An electron and a repulsive charge in a hard sphere with a rhombic field

In atomic units and without spin, H = ½p² + 1/r + 0.5(x² − y²) in the continuum ball r < 2, with ψ = 0 at its wall. Enclose E, the lowest level with L_z ≡ 0 mod 2, even parity in y and odd parity in z. Levels are counted within that sector.

Bounds are rounded outwards (lower ones and floors down, upper ones up). Gaps come from the printed numbers.

Split off U = 0.5(x² − y²), which is at least −2 in the ball. The rest separates, and local energies bound its first levels:
level | orbital (m) | at least | with U = −2
1 | 2p (0) | 3.430 | 1.430
2 | 4f (0) | 6.858 | 4.858
3 | 4f (2) | 6.858 | 4.858
4 | 3p (0) | 8.619 | 6.619

Try f = r(2 − r)Y(1, 0), where Y(ℓ, m) are normalized spherical harmonics with Condon–Shortley signs, taken real and going as cos mφ.
  (x² − y²)Y(1, 0) = r²[(2√35/35)Y(3, 2)], and ⟨r²⟩ = 5/3.
With ⟨½p²⟩ = 21/8 and ⟨1/r⟩ = 7/8, E ≤ 2.625 + 0.875 ≤ 3.500, and the variance is 1.847. Temple's bound E ≥ ⟨H⟩ − variance/(ρ − ⟨H⟩) needs a floor ρ under level 2 but above ⟨H⟩, and 4.858 is one.

To raise it, replace U by sU − 2(1 − s), so that every level rises with s. A floor ρ for one level then stays valid at larger s. There, each negative root of (H − ρ)v = μ(H − ρ)²v in a basis gives a floor ρ + 1/μ for one of the levels below (Lehmann). With 168 polynomials, and each s chosen beforehand from their Ritz values:
s | floor used | new floors, from level 1 | seconds, given the matrices
0.7 | 6.619 for level 4 | 2.818, 6.010, 6.484 | 0.01
0.95 | 6.484 for level 3 | 3.307, 6.417 | 0.01
With ρ = 6.417 as the floor for level 2, the single function f gives E ≥ 3.5000 − 1.847/2.917 ≥ 2.86. Three orthogonal functions, each normalized, do better:
function | row of H | row of H² | coefficient
r(2 − r)Y(1, 0) | 3.5000, 0.3873, 0.3114 | 14.097, 10.919, 3.639 | 15
r(2 − r)(r − 5/4)Y(1, 0) | 0.3873, 9.3000, 0.2412 | 10.919, 118.912, 5.080 | −2
r³(2 − r)Y(3, 2) | 0.3114, 0.2412, 7.5625 | 3.639, 5.080, 80.572 | −1
That mixture has ⟨H⟩ ≈ 800.6473/230 ≈ 3.4811, ⟨H²⟩ ≈ 2984.055/230 ≈ 12.974 and variance 0.856, so 3.18 ≤ E ≤ 3.49.

Lehmann's lower bound is Temple's for the best mixture. Here it and Ritz's upper bound use polynomials in r, x, y and z that vanish at the wall, and Δ ≈ 3.09 is the distance to level 2.
degree | functions | Lehmann from 4.858 | Lehmann from 6.417 | Ritz | gap/Δ | seconds, given the matrices
2 | 1 | 2.1 | 2.86 | 3.51 | 0.21 | 0.004
3 | 2 | 2.89 | 3.22 | 3.48 | 0.084 | 0.005
4 | 5 | 3.372 | 3.398 | 3.410 | 0.0039 | 0.004
5 | 8 | 3.3988 | 3.4028 | 3.4058 | 9.7e-4 | 0.003
6 | 14 | 3.40442 | 3.40507 | 3.40538 | 1.0e-4 | 0.003
8 | 30 | 3.4053254 | 3.4053285 | 3.4053313 | 9.1e-7 | 0.003

The best function has ⟨x² − y²⟩ ≈ −0.101 (f has 0), and its largest weights are 0.9926 on Y(1, 0), 0.0073 on Y(3, 2), 7.5e-5 on Y(3, 0), 1.5e-5 on Y(5, 4) and 1.2e-6 on Y(5, 0) (uncertified).

Scaling the applied field:
factor | steps in s | level 2's floor before | after | lower | upper
0.1 | 0 | 6.658 | 6.658 | 3.43015 | 3.43016
0.3 | 1 | 6.258 | 6.754 | 3.42817 | 3.42818
0.7 | 1 | 5.458 | 6.610 | 3.41818 | 3.41819
1 | 2 | 4.858 | 6.417 | 3.40532 | 3.40534
1.3 | 1 | 4.258 | 6.385 | 3.38771 | 3.38772